Whole electrons as constraints: the methyl anion (CH₃⁻) as the C–H1 bond stretches, (8e, 7o)

The model geometry is C3v, with these bond lengths in Å: each C–H 1.14. Angle: H1–C–H2 100°. From there C–H1 is set to r = 1.14, 2.3, 2.8 and 3.6 Å, the pieces moving rigidly. At each point H is the Coulomb Hamiltonian of 8 electrons in the 7 active orbitals of a ¹A′ CASSCF/cc-pVDZ solution, with 1 inner orbital (1 a′) kept full. This finite model is defined by its integrals in double precision, and its lower bounds say nothing about the continuum.

The active orbitals are rotated to diagonalize their Löwdin population on one side of the bond, A (C, H2 and H3), assigned to A if that exceeds ½, and made natural within each side. At 3.6 Å, A has orbitals 1, 2, 3, 4, 5 and 6 of these (Cs labels):
1 (a′): on C; C 2s 74%, C 2p 17%
2 (a′): σ(C–H2, C–H3); C 2p 55%, H2/H3 1s 42%
3 (a″): σ(C–H2, C–H3); H2/H3 1s 52%, C 2p 48%
4 (a′): C 2p
5 (a″): σ*(C–H2, C–H3); C 2p 48%, H2/H3 1s 47%
6 (a′): σ*(C–H2, C–H3); H2/H3 1s 49%, C 2p 28%
7 (a′): H1 1s

E(r) is H's lowest singlet eigenvalue, in millihartree (mEh) from −39.544 hartree, and the stretching energy is E(3.6 Å) − E(1.14 Å). Do the density-matrix lower bounds share out fractions of an electron, and what does it buy to forbid that?

Energy bounds are rounded outwards (lower ones down, upper ones up). The gaps and percentages that follow come from the printed numbers.

⟨H⟩ is linear in the one- and two-electron density matrices (the moments), so its minimum under conditions that every state obeys is a lower bound, here certified in interval arithmetic. The minimizing moments are called the optimum. With annihilators a, occupations n = a†a and their total N, ⟨B†B⟩ ≥ 0 for any linear combination B of monomials aa (D), a†a† (Q) or a†a (G). For aaa (T1) or a†aa (T2), the three-electron terms cancel in ⟨B†B + BB†⟩ ≥ 0. The moments are spin-invariant, and obey the sum rules ⟨X(N − 8)⟩ = ⟨XS_z⟩ = 0 for X = 1 or a†a.

A count K, meaning a sum of occupations with integer coefficients, has integer eigenvalues, so ⟨(K − j)(K − j − 1)⟩ ≥ 0 for every whole j. This cut is linear in the moments. It says that if ⟨K⟩ has the fractional part f, then K's variance is at least f(1 − f), where G only asks for 0.

Full CI gives a numerically exact trial state Ψ, and a stretching energy of 135.341 mEh. Each lower bound below is followed by its gap to the trial energy, as a share of that. N_A counts the active electrons on A, and is listed by its mean and variance (rounded and uncertified).
r | E ≤ | N_A in Ψ | E ≥ by DQG | its N_A | E ≥ by DQG+T1+T2 | its N_A
1.14 Å | 0.332 | 6.988, 0.408 | −5.05 (4.0%) | 6.987, 0.402 | 0.187 (0.11%) | 6.988, 0.408
2.3 Å | 91.533 | 6.681, 0.249 | 83.24 (6.1%) | 6.681, 0.246 | 91.333 (0.15%) | 6.681, 0.249
2.8 Å | 114.483 | 6.674, 0.227 | 106.10 (6.2%) | 6.675, 0.227 | 114.280 (0.15%) | 6.674, 0.227
3.6 Å | 135.673 | 6.813, 0.153 | 126.58 (6.7%) | 6.806, 0.157 | 135.462 (0.16%) | 6.812, 0.153
At 3.6 Å neither optimum clearly breaks the cut for N_A, but other counts can still be too sharp.

At 3.6 Å, Ψ has the leading weights |2221001⟩ 0.789, |2220002⟩ 0.177, |2111111⟩ 0.0079, |2201201⟩ 0.0044 (digits are occupations), and the mean occupations 1.99, 1.98, 1.97, 0.82, 0.03, 0.03, 1.19. The DQG optimum has 1.98, 1.97, 1.97, 0.83, 0.03, 0.03, 1.19. A search over coefficients 0 and ±1 now adds, one at a time, cuts that are violated by over 0.001 (n with no arrow counts both spins). Each line describes the optimum under the cuts above it, only the first few are shown, and a sum marked ≈ was taken before rounding. From DQG, each line's cut is the best of up to six tried.

From DQG, where E ≥ 126.58:
K = n₁↑ + n₄↑ + n₇↑ − n₁↓ has the mean 1.0123 and the variance 0.0092, below 0.0123×0.9877 = 0.0121 (in Ψ, 1.0032 and 0.0048). Imposing ⟨(K − 1)(K − 2)⟩ ≥ 0 gives E ≥ 126.75, with 1.9% of the gap closed.
K = n₁↑ + n₄↑ + n₇↑ − n₁↓ − n₄↓ has the mean 0.5977 and the variance 0.2384, below 0.5977×0.4023 = 0.2405 (in Ψ, 0.5936 and 0.2443). Imposing ⟨K(K − 1)⟩ ≥ 0 gives E ≥ 126.77, with 2.1% of the gap closed so far.

At 2.3 Å, the orbitals are 1 [on C, a′], 2 [σ(C–H2, C–H3), a′], 3 [σ(C–H2, C–H3), a″], 4 [C 2p, a′], 5 [σ*(C–H2, C–H3), a″], 6 [σ*(C–H2, C–H3), a′] and 7 [H1 1s, a′], with the first 6 on A. Ψ has the leading weights |2221001⟩ 0.630, |2220002⟩ 0.320, |2222000⟩ 0.015, |2111111⟩ 0.0062, and the mean occupations 1.99, 1.98, 1.97, 0.69, 0.03, 0.03, 1.32. The DQG optimum has 1.98, 1.97, 1.97, 0.70, 0.03, 0.03, 1.32.

From DQG, where E ≥ 83.24:
K = n₁↑ + n₄↑ + n₇↑ − n₁↓ has the mean 1.0104 and the variance 0.0082, below 0.0104×0.9896 = 0.0103 (in Ψ, 1.0045 and 0.0056). Imposing ⟨(K − 1)(K − 2)⟩ ≥ 0 gives E ≥ 83.37, with 1.6% of the gap closed.
K = n₁↑ + n₃ + n₅ has the mean 2.9908 and the variance 0.0067, below 0.9908×0.0092 = 0.0091 (in Ψ, 2.9949 and 0.0160). Imposing ⟨(K − 2)(K − 3)⟩ ≥ 0 gives E ≥ 83.39, with 1.8% of the gap closed so far.

The lower bounds after a few rounds of such cuts, with the share of each gap that the cut for N_A alone closes, and that all of them close (– if the search found none violated by over 0.001 at the start, or there was no gap):
r | DQG and cuts | N_A alone | all cuts | DQG+T1+T2 and cuts | N_A alone | all cuts
1.14 Å | −5.05 (4.0%) | – | 0% | 0.187 (0.11%) | – | –
2.3 Å | 83.39 (6.0%) | – | 1.8% | 91.333 (0.15%) | – | –
2.8 Å | 106.25 (6.1%) | – | 1.8% | 114.280 (0.15%) | – | –
3.6 Å | 126.79 (6.6%) | – | 2.3% | 135.462 (0.16%) | – | –

At 3.6 Å, DQG with cuts (5.4 s, the whole search included) is still looser than DQG+T1+T2 without (3.8 s). In this orbital space the stretching energy is at least 126.58 − 0.332 = 126.248 mEh by DQG, and at least 135.462 − 0.332 = 135.13 by DQG+T1+T2.